Random isotopes in a harmonic fluorite lattice: the zero-point energy

Atoms of mass 1 on the infinite fluorite lattice (fcc A sites, bonded to B sites in all the tetrahedral holes) have one displacement x each. An A site (1/3 of all) has 8 neighbours, and a B site has 4 neighbours. A bond costs ½K(x_i − x_j)², with K = 1. Independently, with probability 1/3, each A atom has its mass multiplied by 4.
Bound the quantum ground-state energy per atom, e, with ħ = 1.

Bounds and ranges, including those in percent, are rounded outwards (lower ends down, upper ends up). Gaps and other percentages come from the printed bounds.

Let ξ = 1 or 1/4 be the factor on an A atom's inverse mass, so that ξ_k = ⟨ξᵏ⟩ = 3/4, 11/16, 43/64, 171/256. With D the force-constant matrix in mass-weighted coordinates, e = ½ tr √D per atom. This is 1.1082384 to 1.1082809 if every ξ = 1, and 0.8812730 to 0.8813040 if every ξ = 1/4. It is jointly concave in the ξ's and, as a trace norm, jointly convex in their square roots. By Jensen's inequality, the uniform crystal with ξ = 3/4 gives e ≤ 1.046895, and that with ξ = 25/36 = ⟨√ξ⟩² gives e ≥ 1.031925. With Φ the force constants, D has the spectrum of D′ = √Φ M⁻¹ √Φ, which is linear in the ξ's. Raising one ξ lowers D′^(−1/2), and with it the slope of e in any other, so e is also concave in the probability. Two pure domains thus give e ≥ 2/3 × 1.1082384 + 1/3 × 0.8812730 ≥ 1.032583.

At most μ₀ = 1 mode per atom can have ω > 0. The moments μ_k = tr Dᵏ per atom are sums over closed walks on the atoms. Staying has the weight 8/m on A and 4/m on B, and stepping along a bond −K/m. Using one A atom j times brings a factor ξ_j:
μ₁ = 8/3 + (8/3)ξ₁ = 14/3
μ₂ = 32/3 + (16/3)ξ₁ + (64/3)ξ₂ = 88/3
μ₃ = 128/3 + 32ξ₁ + 64ξ₂ + (512/3)ξ₃ = 676/3
μ₄ = 512/3 + (512/3)ξ₁ + 384ξ₂ + 32ξ₁² + (2048/3)ξ₃ + (4096/3)ξ₄ = 5854/3

Now 2e sums ω over the modes, and μ_k sums ω²ᵏ. By Hölder's inequality, e ≤ ½√(μ₀μ₁) ≤ 1.0802 and e ≥ ½√(μ₁³/μ₂) ≥ 0.9306. Polynomials that are nonnegative for ω ≥ 0 and have no odd power beyond ω, summed over the modes, do better:
(ω − 1.5)²(ω − 3)²(ω² + 9ω + 24.75) = ω⁶ − 27ω⁴ + 379.6875ω² − 820.125ω + 501.1875 ≥ 0, so 1640.25e ≤ 501.1875μ₀ + 379.6875μ₁ − 27μ₂ + μ₃, or e ≤ 1.0404.
ω(ω − 2)²(ω − 3)²(31ω³ + 310ω² + 1111ω + 1500) = 31ω⁸ − 842ω⁶ + 8623ω⁴ − 50004ω² + 54000ω ≥ 0, so 108000e ≥ 50004μ₁ − 8623μ₂ + 842μ₃ − 31μ₄, or e ≥ 1.0152.

Such polynomials with n double roots need the moments up to μ_2n, and the best roots are Gauss nodes. The moments are exact, from an expansion in the fluctuations of ξ with the listed number of terms.
n | μ_2n/μ_(2n−1) | terms | e ≥ | e ≤ | gap/upper bound | seconds from n − 1 to n
2 | 8.66 | 106 | 1.0167 | 1.0392 | 2.2% | 0.002
3 | 9.54 | 508 | 1.0253 | 1.0343 | 0.87% | 0.004
4 | 9.84 | 1909 | 1.03045 | 1.03326 | 0.27% | 0.007
5 | 10.0 | 7787 | 1.03141 | 1.03294 | 0.15% | 0.02
6 | 10.2 | 27299 | 1.03204 | 1.03282 | 0.076% | 0.06
8 | 10.4 | 366968 | 1.03241 | 1.03272 | 0.030% | 2
9 | 10.5 | 1411362 | 1.032513 | 1.032698 | 0.018% | 8
The moments haven't caught up with the lower bound from uniform crystals, and 1.032583 ≤ e ≤ 1.032698.

The random mixture lies at most 0.012% above two pure domains. At other probabilities, with n = 8 or the domains for the lower bound:
probability | μ₁ | μ₂ | e ≥ | e ≤ | excess over domains
0.1 | 77/15 | 524/15 | 1.085541 (domains) | 1.085637 | at most 0.0088%
0.25 | 29/6 | 94/3 | 1.051497 (domains) | 1.051622 | at most 0.012%
0.5 | 13/3 | 76/3 | 0.994755 (domains) | 0.994899 | at most 0.015%
0.75 | 23/6 | 58/3 | 0.938014 (domains) | 0.938143 | at most 0.014%
0.9 | 53/15 | 236/15 | 0.903969 (domains) | 0.904077 | at most 0.012%